The shared triton in KrHKr⁺

In KrHKr⁺, let x be the part of the nuclei's displacement that changes sign when the triton moves from one Kr to the other, and y the accompanying part that does not, in mass-weighted units of 0.310 and 0.481 √u Å. In cm⁻¹, on the whole plane,

H = −176 ∂²/∂x² − 73 ∂²/∂y² + V(x) + 133(y − x²)², V = 395x² − 14.9x⁴ + 4.7x⁶.

The surface (with its sixth-order term set by hand, so that it rises far out) was fitted to CCSD(T)/def2-TZVPP energies near the valley, for |x| ≤ 1.25 (rms error 3 cm⁻¹); the rounded numbers define H. With other modes frozen and an approximate barrier, its splittings can be far from the molecule's. Bound the lowest levels that are even and odd in x, E₀ and E₁, and δ = E₁ − E₀. All claims are about this model, not about experiment.

Bounds, including intermediate ones and derived ones, are rounded outwards (lower ones down, upper ones up). Percentages and values of δ come from the printed numbers.

The valley y = x² has one minimum, at the centre. At each x, the motion in y is an oscillator with ground energy √(73·133) ≥ 98.534. Replacing it by that number lowers H (Brattsev and Epstein's form of the Born–Oppenheimer bound). The remaining −176 d²/dx² + V has certified levels above 261.284 and 784.219, so E₀ and E₁ are at least 359.818 and 882.753.

The same oscillator state, f(x)exp(−a(y − x²)²/2) with a = √(133/73), gives Born and Huang's upper bounds. Its dependence on x adds 2·176·ax² ≤ 475.2x² to V, and the levels are at most 488.420 and 1266.874. Holding the Gaussian at y = 0.29 instead turns V into 11.1853 + 317.86x² + 118.1x⁴ + 4.7x⁶, and gives 384.117 and 990.497.

For a convergent lower bound, set aside 0.2 of the spring as a fixed oscillator:

133(y − x²)² = 26.6(y − 0.29)² + 106.4S² − (26.6/0.8)(x² − 0.29)², S = y − 0.29 − (x² − 0.29)/0.8.

V plus the negative term is about −3555.752 + 754.941x² + (40.21 + 4.7x²)(x² − 9.4)². So H is two oscillators, with quanta 729.03 and 88.132, plus squares. Bazley and Fox's S² ≥ SPS, with P the projector on products of N states in x, of one parity, and L in y, and the like for the other squares, leaves a finite matrix. The upper ends are Ritz values in (N + 2) × (L + 1) states. Past 8 × 6, each row is the tightest on E₀ of three sizes tried.

N × L | E₀ | E₁ | δ | time
3 × 2 | [361, 388] | [912, 956] | [524, 595] | 20 ms
4 × 3 | [366, 387] | [930, 947] | [543, 581] | 30 ms
6 × 4 | [377.8, 382.3] | [938.2, 946.1] | [555, 569] | 40 ms
8 × 6 | [380.76, 381.45] | [943.5, 944.7] | [562.0, 564.0] | 40 ms
8 × 11 | [381.275, 381.289] | [944.3958, 944.4019] | [563.106, 563.127] | 80 ms
8 × 19 | [381.285402, 381.285412] | [944.400329, 944.400360] | [563.114917, 563.114958] | 200 ms

This passes the adiabatic lower bound at 3 × 2. Relative to the zero-point energy 381, that bound is off by 5.6%, Born and Huang's by 28% and the fixed Gaussian's by 0.74%. For this model of KrHKr⁺ with a triton, the best bounds above give 563.114917 ≤ δ ≤ 563.114958. Differences of one-sided bounds are not bounds: the valley alone gives δ ≈ 522.935 (too low), Born and Huang's state gives δ ≈ 778.454 (too high) and the fixed Gaussian gives δ ≈ 606.38 (too high).

Gaps and ratios use the printed bounds unless stated. Intermediate decimals and uncertified values are each rounded from full precision.